Band minimum with Raman-type spin–orbit coupling, in a centred rectangular lattice with plane group cm

A spin-½ particle in the infinite plane has H = p² + 0.3 p₁σy + 0.05 σz + V, where p₁ and p₂ are the components of −i∇ along ∇x and across it (on the side of ∇y), and

V = −2 C₁ + 1.5 C₂
C₁ = cos x sin y
C₂ = cos 3x cos y

The coordinates are the phases bᵢ·r of the conventional cell's reciprocal basis, so ∇² = ∂x² + 1.5∂y², with energies in units of ħ²b₁²/2m. Reciprocal vectors G = (h, j) have integer entries with h + j even, and |G|² = h² + 1.5j². Bound its least energy E₁ over all Bloch vectors. Γ is the point k = 0.

Bounds are rounded outwards (lower ones down, upper ones up), and squared distances are rounded up. Percentages come from the printed numbers.

Term by term V ≥ −(2×1 + 1.5×1) = −3.5, and subdividing the cell proves V ≥ v = −2.51. First bound E₀, the least energy of p² + V, whose eigenfunction is positive and so fully symmetric.

function | t = p² | mean square
f₁ = 1 | 0 | 1
f₂ = cos x sin y | 2.5 | 1/4
f₃ = cos 2x | 4 | 1/2
f₄ = cos 2y | 6 | 1/2
f₅ = cos 2x cos 2y | 10 | 1/4
f₆ = cos 2x sin 2y | 10 | 1/4
f₇ = cos 3x cos y | 10.5 | 1/4
f₈ = cos 4x sin 2y | 22 | 1/4

C₁f₁ = f₂
C₂f₁ = f₇
Vf₁ = −2 f₂ + 1.5 f₇
C₁f₂ = (1/4) f₁ + (1/4) f₃ − (1/4) f₄ − (1/4) f₅
C₂f₂ = (1/4) f₆ + (1/4) f₈
Vf₂ = −0.5 f₁ − 0.5 f₃ + 0.5 f₄ + 0.5 f₅ + 0.375 f₆ + 0.375 f₈

Orthogonal to f₁ and f₂, p² + V ≥ t + v ≥ 2.5 − 2.51 = −0.01. So E = −0.463 is a lower bound if the Schur complement of p² + V − E on f₁ and f₂ is nonnegative. Each other function lowers that by at most the product of its couplings over t + v − E, which leaves [[a, b], [b, c]], with
a = 0.463 − 0.5625/8.453 ≥ 0.3964
c = 0.74075 − 0.125/1.953 − 0.125/3.953 − (25/256)/7.953 − (9/256)/19.953 ≥ 0.631
b = −0.5
As a > 0 and ac ≥ b², E₀ ≥ −0.463. From above, f₁ + u f₂ has energy (−u + 0.625 u²)/(1 + 0.25 u²), and u = 0.7 gives E₀ ≤ −0.350. More functions give −0.42307 ≤ E₀ ≤ −0.42306.

Without V the least energy is min [p² − √(0.09 p² + 0.0025)] = −0.05, so E₁ ≥ −2.5600. Multiplying the minimizing spinor plane wave by that eigenfunction gives E₁ ≤ E₀ − 0.05 ≤ −0.4730. Completing squares, H = (p₁ + 0.15σy)² + p₂² − 0.0225 + 0.05σz + V. A gauge field, even a matrix one, can't bring the kinetic energy below that of the spinor's modulus, so this diamagnetic inequality gives E₁ ≥ E₀ − 0.0225 − 0.05 ≥ −0.4956. Or give a share s of p² to the spin terms and the rest to V, and add the two parts' least energies. These rows include the best of s = 0.1, 0.2, …, 0.9:

s | spin part ≥ | lattice part ≥ | E₁ ≥
0.2 | −0.1181 | −0.5117 | −0.6298
0.4 | −0.0674 | −0.6420 | −0.7094

V's symmetries, with the spin turned to match and time reversed for each reflection, leave 1/2 of the zone, a polygon with corners (1, 0), (−1, 0), (1, 1/6), (0, 5/6) and (−1, 1/6). Keep 138 spinor waves, and use H ≥ p² − 0.3 |p| − 2.56 on the rest, with |p| ≥ |G| − max |k|, in a Schur complement at energy 1.1, to get a lower matrix. Cut the domain into cells, and let μ be the lower matrix's least eigenvalue at k, which is at most the lowest band there. For any point c, μ − |k − c|² is concave in k, so its least value at the corners bounds the whole cell. With rounded entries, eight triangles give E₁ ≥ −0.5624:

corners | μ there | c | squared distance to c | least difference
(0, 0), (−1, 0), (0, 1/12) | −0.4780, −0.0377, −0.4708 | (−0.28, 0.01) | 0.0786, 0.5186, 0.0865 | −0.5573
(0, 1/12), (−1, 0), (−1, 1/6) | −0.4708, −0.0377, −0.0603 | (−0.3, 0.11) | 0.0911, 0.5082, 0.4949 | −0.5619
(0, 1/12), (−1/2, 1/2), (−1, 1/6) | −0.4708, −0.2353, −0.0603 | (−0.3, 0.11) | 0.0911, 0.2682, 0.4949 | −0.5619
(0, 1/12), (0, 5/6), (−1/2, 1/2) | −0.4708, −0.0603, −0.2353 | (−0.03, 0.28) | 0.0590, 0.4602, 0.2935 | −0.5298
(1/2, 5/12), (0, 5/6), (0, 1/12) | −0.2499, −0.0603, −0.4708 | (0, 0.28) | 0.2781, 0.4593, 0.0581 | −0.5289
(1, 0), (0, 0), (0, 1/12) | −0.0377, −0.4780, −0.4708 | (0.28, 0.01) | 0.5186, 0.0786, 0.0865 | −0.5573
(1, 0), (1/2, 5/12), (0, 1/12) | −0.0377, −0.2499, −0.4708 | (0.29, 0.06) | 0.5095, 0.2350, 0.0850 | −0.5558
(1, 0), (1, 1/6), (0, 5/6) | −0.0377, −0.0603, −0.0603 | (0.49, 0.42) | 0.5247, 0.3564, 0.4964 | −0.5624

Ritz's value at Γ gives E₁ ≤ −0.477934. The slack is the distance to the best upper bound, as a share of E₀ − E₁ ≈ 0.0549. Now bisect the worst cell repeatedly, each half keeping its parent's bound if that is better. Here the corner values and distances aren't rounded.

method | E₁ ≥ | slack | time
diamagnetic | −0.4956 | 32% | –
sharing, s = 0.2 | −0.6298 | 277% | –
three triangles | −1.0594 | 1059% | 46 ms
eight triangles | −0.5598 | 149% | 0.2 s
30 triangles | −0.4912 | 24% | 0.7 s
120 triangles | −0.477936 | 0.0036% | 2.9 s

So −0.477936 ≤ E₁ ≤ −0.477934. The spin terms gain between 1.09 and 1.10 times what they do without V. At other couplings:

spin–orbit terms times | E₀ − E₁ | without V | a near-best k
0.5 | [0.0512, 0.0513] | 0.0500 | (0, 0)
1 | [0.0548, 0.0549] | 0.0500 | (0, 0)
1.5 | [0.0665, 0.0666] | 0.0630 | (0.18, 0)